Building a superpotential for a Jaffe halo, one function at a time

In the continuum in three dimensions, H = −½∇² + V(r) (ħ = 1, unit mass), with V(r) = −0.5 ln(1 + 1/r). Bound the lowest level E with ℓ = 0 and with ℓ = 1 by factorizing H. Errors are relative to the binding energy.

Bounds are rounded outwards (lower ones down, upper ones up). Errors come from the printed numbers, unless stated otherwise.

For ℓ = 0 and any φ(r), let A = d/dr − 1/r + φ. On reduced radial functions H = ½A†A + L, where L = V + ½(φ′ + 2φ/r − φ²), so E ≥ inf L (Barta), as A†A ≥ 0. If the solution of Au = 0 has a finite norm and energy, it gives the upper bound ⟨L⟩. Maximizing inf L is a convex problem. Of 27 candidate terms, each step adds the one that does best and can be rounded and proved in interval arithmetic, with near ties going to the shorter formula. A few of the others, picked by rank, are compared with it, using unrounded and uncertified optima. The tables give each step's bounds, L at a few radii, and the time to round and prove the lower bound. Errors are measured from the middle of the node count's interval.

1. Alone, a constant leaves an error of 12%. Using 1/(10 + r) instead would make it 2.6 times as large, and using e^(−0.1r) instead would make it 3.0 times as large. With φ = 0.37, L = 0.37/r − 0.06845 − 0.5 ln(1/r + 1) ≥ −0.0891, tightest at r ≈ 2.8. Here u = r exp(−0.37r).
2. Adding 1/(1 + r) removes 92% of the error. That gain would be 89% as large with r/√(4 + r²), 76% with r e^(−0.2r) and under 1% with 1/r. With φ = 0.4011 − 0.253/(1 + r), L = 0.4011/r − 0.080440605 − 0.5 ln(1/r + 1) − 0.253/(r(1 + r)) + 0.1014783/(1 + r) + 0.0944955/(1 + r)² ≥ −0.08047, tightest at r ≈ 2.1 and ∞. Here u = r (1 + r)^(0.253) exp(−0.4011r).
3. Adding r/√(1 + r²) removes 76% of the error. That gain would be 86% as large with 1/(2 + r), 60% with r e^(−0.5r) and under 1% with 1/r. With φ = 0.366 − 0.251/(1 + r) + 0.0337r/√(1 + r²), L = 0.366/r − 0.066978 + 0.05055/√(1 + r²) − 0.0123342r/√(1 + r²) − 0.5 ln(1/r + 1) − 0.251/(r(1 + r)) + 0.091866/(1 + r) − 0.000567845r²/(1 + r²) + 0.0084587r/((1 + r)√(1 + r²)) + 0.0939995/(1 + r)² − 0.01685r²/(1 + r²)^(3/2) ≥ −0.07992, tightest at r ≈ 3.5.

A validated node count gives −0.07974938 < E < −0.07974937.
step | lower | error | upper | error | L(0.5) | L(2) | L(3.8) | L(6.6) | L(10) | time
1 | −0.0891 | 12% | −0.0785 | 1.6% | 0.1222 | −0.0862 | −0.0879 | −0.0829 | −0.0791 | 8 ms
2 | −0.08047 | 0.90% | −0.079731 | 0.023% | −0.05523 | −0.08046 | −0.08032 | −0.08026 | −0.08028 | 40 ms
3 | −0.07992 | 0.21% | −0.0797473 | 0.0026% | −0.07684 | −0.07986 | −0.07991 | −0.07990 | −0.07989 | 0.1 s

Refitting without one term multiplies the final unrounded error by 37 (a constant), 27 (1/(1 + r)) and 4.5 (r/√(1 + r²)).

For ℓ = 1, L = V + ½(φ′ + 4φ/r − φ²).

1. Alone, a constant leaves an error of 2.7%. Using 1/(50 + r) instead would make it 3.6 times as large, and using e^(−0.02r) instead would make it 4.1 times as large. With φ = 0.225, L = 0.45/r − 0.0253125 − 0.5 ln(1/r + 1) ≥ −0.028, tightest at r ≈ 9.0. Here u = r² exp(−0.225r).
2. Adding r/(4 + r²) removes 91% of the error. That gain would be 94% as large with r/√(25 + r²). With φ = 0.2334 − 0.126r/(4 + r²), L = 0.4668/r − 0.02723778 − 0.5 ln(1/r + 1) − 0.315/(4 + r²) + 0.0294084r/(4 + r²) + 0.118062r²/(4 + r²)² ≥ −0.02733, tightest at r ≈ 16. Here u = r² (4 + r²)^(0.063) exp(−0.2334r).
3. Adding r/√(4 + r²) removes 40% of the error. That gain would be 41% as large with e^(−0.5r). With φ = 0.19 − 0.11r/(4 + r²) + 0.04212r/√(4 + r²), L = 0.38/r − 0.01805 + 0.1053/√(4 + r²) − 0.0080028r/√(4 + r²) − 0.5 ln(1/r + 1) − 0.275/(4 + r²) + 0.0209r/(4 + r²) − 0.0008870472r²/(4 + r²) − 0.0164268r²/(4 + r²)^(3/2) + 0.10395r²/(4 + r²)² ≥ −0.027303, tightest at r ≈ 3.6 and 11.

A validated node count gives −0.027262460 < E < −0.027262459.
step | lower | error | upper | error | L(3) | L(6.4) | L(11) | L(16) | L(30) | time
1 | −0.028 | 2.7% | −0.027222 | 0.15% | −0.01915 | −0.02759 | −0.02791 | −0.02750 | −0.02671 | 10 ms
2 | −0.02733 | 0.25% | −0.0272599 | 0.0094% | −0.026636 | −0.027319 | −0.027325 | −0.027330 | −0.027315 | 50 ms
3 | −0.027303 | 0.15% | −0.02726192 | 0.0020% | −0.027241 | −0.027275 | −0.027302 | −0.027277 | −0.027184 | 80 ms

At step 3 the dual optimum (uncertified), the lowest-energy distribution that these terms can't rule out, puts probabilities 0.1058 and 0.8942 at r ≈ 3.533 and 11.17. Its ⟨r⟩ ≈ 10.4 and ⟨V⟩ ≈ −0.0515 compare with the true 11.3 and −0.0514.

These factorizations alone put the excitation energy between 0.05244 and 0.05266.